Low levels of the Yukawa (Debye–Hückel) potential, bounded by tangent power laws

In the continuum in three dimensions, H = −½∇² + V(r) in atomic units, with V(r) = −e^(−0.1r)/r. A level (n,ℓ) has n radial nodes and angular momentum ℓ. Bound (0,0), (0,1), (1,0), (1,1) and (2,0), with errors relative to each level's binding energy.

Bounds are rounded outwards (lower ones down, upper ones up). Errors and gaps come from the printed numbers.

Here V′ = (1/r + 0.1)e^(−0.1r)/r is positive, and V″ = −(2/r² + 0.2/r + 0.01)e^(−0.1r)/r. If V is a convex function of h(r), each tangent c + a h lies below V and bounds every level from below, by min–max. Concavity gives upper bounds. Any contact radius t is valid. The tables round the best t, and give the tangent's a and c, the level in the potential a h, and the bound that results. Errors are measured from the middle of the node count's intervals, in the last table.

For h = −1/r, rV″ + 2V′ = −0.01e^(−0.1r) is negative, so V is concave in h. Then a = (1 + 0.1t)e^(−0.1t) and c = 0.1e^(−0.1t). The Coulomb levels give E ≤ c − 0.5a²/N², with N = n + ℓ + 1. This is best where t³V′ = (t + 0.1t²)e^(−0.1t) equals N².
level | N | t | a | c | level of a h | upper | error
(0,0) | 1 | 1 | 0.99532 | 0.09048 | −0.49533 | −0.4048 | 0.55%
(0,1) | 2 | 4.3 | 0.93023 | 0.06505 | −0.10817 | −0.0431 | 7.4%
(1,0) | 2 | 4.3 | 0.93023 | 0.06505 | −0.10817 | −0.0431 | 14%
No tangent was found that puts (1,1) or (2,0) appreciably below the threshold.

From below, V ≥ −1/r gives E ≥ −0.5/N²: −0.500 for (0,0), −0.1250 for (0,1), −0.1250 for (1,0), −0.0556 for (1,1) and −0.0556 for (2,0).

A validated node count gives the true levels. They are shown with the gap between the best bounds above (or the threshold, for want of an upper one), the uncertified mean radius, and the local power 1 + rV″/V′ there:
level | E between | envelope gap | ⟨r⟩ | power
(0,0) | −0.40706 and −0.40705 | 23% | 1.51 | −1.02
(0,1) | −0.04654 and −0.04653 | 176% | 5.52 | −1.20
(1,0) | −0.04993 and −0.04992 | 164% | 6.53 | −1.26
(1,1) | −0.001590 and −0.001589 | 3500% | 21.5 | −2.47
(2,0) | −0.003209 and −0.003208 | 1730% | 20.6 | −2.39

Of the four steps between these levels in order of energy, the envelopes prove (0,0) < (1,0). Concavity in −1/r itself (Baumgartner–Grosse–Martin) puts (1,0) below (0,1) and (2,0) below (1,1), in fact by 0.0034 and 0.0016.